The two lowest ³D levels of He, with all forces screened at κ = 0.04

Two electrons move in continuous space around a fixed nucleus of charge 2. In atomic units,
H = p₁²/2 + p₂²/2 − 2exp(−0.04r₁)/r₁ − 2exp(−0.04r₂)/r₂ + exp(−0.04r₁₂)/r₁₂.
The ³D sector has L = 2, even parity and antisymmetry in the positions of 1 and 2. Its continuum starts at E∞, the screened 1s energy of He⁺. Enclose its lowest levels E₁ ≤ E₂, relative to the binding energies Bₖ = E∞ − Eₖ, taking the bound on E₃ from a homotopy.

Bounds and the final ranges are rounded outwards (lower ends down, upper ends up), but Ritz values along the path to the nearest. Gaps, shortfalls and margins come from the printed numbers, unless stated otherwise.

The start. Dropping exp(−0.04r₁₂)/r₁₂ leaves H(0), two electrons in −2exp(−0.04r)/r. Counting nodes in interval arithmetic gives −1.921184424 ≤ E∞ ≤ −1.921184423. Every other orbital lies above −0.43, and twice that exceeds E∞, so below E∞ one electron stays in 1s. Screening raises a level by between 0 and 0.08:
orbital | Coulomb | screened ≥ | Coulomb + 0.08
3d | −0.22222222 | −0.15006060 | −0.14222222
4d | −0.12500000 | −0.05976070 | −0.04500000
5d | −0.08000000 | −0.02267663 | 0
6d | −0.05555556 | −0.00674104 | 0.02444444
7d | −0.04081633 | −0.00076956 | 0.03918367
Adding E∞, the lowest ³D levels of H(0) are at least −2.071246 (1s3d), −1.980946 (1s4d), −1.943862 (1s5d), −1.927926 (1s6d) and −1.921954 (1s7d).

The homotopy. H(t) = H(0) + t exp(−0.04r₁₂)/r₁₂ increases with t, so a lower bound on a level holds for all later t. Each step picks a t at which level j is still under the known bound ρ on level j + 1, and bounds level j by Temple's inequality, Eⱼ ≥ ⟨H⟩ − σ²/(ρ − ⟨H⟩), for a function of 129 terms with variance σ². It starts from H(0)'s level 5, and rounds each bound down:
t | known | ⟨H(t)⟩ | σ² | new
0.445 | E₅ ≥ −1.921954 | −1.9221325 | 3.64e-8 | E₄ ≥ −1.922337
0.81 | E₄ ≥ −1.922337 | −1.9226076 | 7.12e-8 | E₃ ≥ −1.922871
So the index falls from 5 to 3.

The lowest Ritz values along the path, in the homotopy's space of 129 terms, with – for those above E∞:
t | E₁ | E₂ | E₃ | E₄
0 | −2.071245 | −1.980945 | −1.943860 | −1.927925
0.25 | −2.029194 | −1.961476 | −1.934653 | −1.924061
0.5 | −1.993991 | −1.945820 | −1.927820 | −1.921759
0.75 | −1.965662 | −1.933977 | −1.923338 | –
1 | −1.944221 | −1.925928 | – | –

Temple and Lehmann. Take the bound on E₃ as ρ = −1.922871. No level lies between E₂ and ρ, so (H − E₂)(H + 1.922871) ≥ 0. Any ψ with ⟨H⟩ < −1.922871 and variance σ² then gives E₂ ≥ ⟨H⟩ − σ²/(−1.922871 − ⟨H⟩). Temple's bound uses the second Rayleigh–Ritz function, and Lehmann's the function that maximizes the right-hand side, among
ψ = [w₂²P(Ω) + w₁w₂P(Ω − 2) + w₁²P(Ω − 4)] exp(−2r₁ − 0.25r₂) + [w₂²P(Ω − 2) + w₁w₂P(Ω − 3)] exp(−2r₁ − 2r₂) − (1 ↔ 2),
where wⱼ = xⱼ + iyⱼ, and each P(n) is any polynomial of degree n in r₁, r₂, r₁₂ (absent for n < 0). The table gives the Ritz upper bound, that function's variance, the two lower bounds, and the gap from Lehmann to Ritz.
Ω | terms | Ritz | σ² | Temple | Lehmann | gap/B₂ | seconds
1 | 4 | −1.92487 | 8.52e-5 | −1.968 | −1.945 | 4.2 | 0.07
2 | 12 | −1.925576 | 3.90e-5 | −1.940 | −1.9353 | 2.1 | 0.3
3 | 28 | −1.925872 | 2.03e-5 | −1.9327 | −1.9296 | 0.79 | 0.5
4 | 57 | −1.925915 | 7.08e-6 | −1.9283 | −1.9272 | 0.27 | 1
5 | 103 | −1.925926 | 1.80e-6 | −1.92652 | −1.92620 | 0.058 | 2
6 | 171 | −1.9259279 | 3.14e-7 | −1.92604 | −1.925972 | 0.0093 | 6
Interval arithmetic certifies −1.925972 ≤ E₂ ≤ −1.9259279, and the upper bound gives the scale B₂ ≈ 0.004743.

A certificate of 9 terms:
ψ = (1 − 0.098r₂ + 0.011r₁₂ + 0.0044r₂² − 0.0000062r₁r₂ − 0.00062r₁₂² − 0.00023r₂³ + 0.0000097r₁₂³) w₂² exp(−2r₁ − 0.25r₂) + (0.62r₁₂) w₂² exp(−2r₁ − 2r₂) − (1 ↔ 2)
has ⟨H⟩ ≈ −1.92581 and σ² ≈ 1.49e-5. Subtracting 1.49e-5/0.002939 gives E₂ ≥ −1.9309, which is 1.0 B₂ short of the upper bound. Refitting without each term in turn, with unrounded coefficients, multiplies the shortfall by 2.3, 1.5, 1.3, 1.1, 1.0, 1.2, 1.6, 1.2, 1.1.

Uncertified moments of three trial functions for E₂, where a cusp is the mean logarithmic slope of ψ at contact:
function | Ritz, Ω = 2 | Lehmann, Ω = 2 | Ritz, Ω = 6
⟨r₁⟩ = ⟨r₂⟩ | 12.10 | 12.62 | 13.52
⟨r₁₂⟩ | 23.46 | 24.50 | 26.30
⟨1/r₁₂⟩ | 0.05441 | 0.04738 | 0.04991
cusp in r₁ (Kato's value: −2) | −2.000 | −2.000 | −2.000

Level 1. The lower bound on E₂, rounded down, now serves as ρ = −1.926, with
ψ = [w₂²P(Ω) + w₁w₂P(Ω − 2) + w₁²P(Ω − 4)] exp(−2r₁ − 0.43r₂) + [w₂²P(Ω − 2) + w₁w₂P(Ω − 3)] exp(−2r₁ − 2r₂) − (1 ↔ 2).
Ω | terms | Ritz | σ² | Temple | Lehmann | gap/B₁ | seconds
0 | 1 | −1.93789 | 7.59e-4 | −2.002 | −2.002 | 2.8 | 0.04
1 | 4 | −1.94334 | 1.37e-4 | −1.9513 | −1.9501 | 0.29 | 0.08
2 | 12 | −1.94410 | 4.97e-5 | −1.9469 | −1.9457 | 0.069 | 0.3
3 | 28 | −1.944207 | 1.12e-5 | −1.94483 | −1.94455 | 0.015 | 0.7
4 | 57 | −1.944219 | 1.97e-6 | −1.94433 | −1.944272 | 0.0023 | 2
5 | 103 | −1.9442211 | 2.04e-7 | −1.944233 | −1.9442262 | 2.2e-4 | 3
6 | 171 | −1.94422130 | 1.99e-8 | −1.9442224 | −1.94422170 | 1.7e-5 | 6
So −1.94422170 ≤ E₁ ≤ −1.94422130, and the upper bound gives the scale B₁ ≈ 0.02304.

A certificate of 8 terms:
ψ = (1 + 0.1r₂ + 0.07r₁₂ − 0.013r₁r₂ + 0.013r₁r₁₂ − 0.0057r₁₂² + 0.0011r₂³ + 0.00015r₁₂³) w₂² exp(−2r₁ − 0.43r₂) − (1 ↔ 2)
has ⟨H⟩ ≈ −1.944160 and σ² ≈ 1.66e-5. Subtracting 1.66e-5/0.01816 gives E₁ ≥ −1.94508, which is 0.037 B₁ short of the upper bound. Refitted without each term in turn, the shortfall grows by factors of 6.4, 2.2, 2.3, 2.0, 2.0, 1.7, 3.8, 1.4.

Where the slack in E₁ is. By quadrature, each range of the larger distance holds these shares of the Ritz function's probability and variance:
max(r₁, r₂) | probability at Ω = 5 | σ² at Ω = 2 | σ² at Ω = 5
below 0.2 | < 0.1% | < 0.1% | 0.2%
0.2 to 2 | < 0.1% | 35.6% | 50.3%
2 to 10 | 43.4% | 47.8% | 35.7%
10 to 30 | 56.5% | 16.5% | 11.3%
above 30 | 0.1% | 0.1% | 2.5%

What the starting level buys:
start at t = 0 | steps in t | E₃ ≥ | margin over E₂'s upper bound, in B₂
E₃ ≥ −1.943862 | none | −1.943862 | too low
E₄ ≥ −1.927926 | 0.48 | −1.928649 | too low
E₅ ≥ −1.921954 | 0.445, 0.81 | −1.922871 | 0.64

What follows. One unit of energy is about 27.211 eV, and the approximate values come from the lower ends. The last 2 columns show how far each lower bound falls short of the best upper one, divided by that level's scale.
k | Bₖ | ≈ Bₖ in eV | H(0) | Lehmann
1 | 0.02303687 to 0.02303728 | 0.627 | 5.5 | 1.7e-5
2 | 0.0047434 to 0.0047876 | 0.129 | 12 | 0.0093
Any third ³D level is bound by at most 0.0017.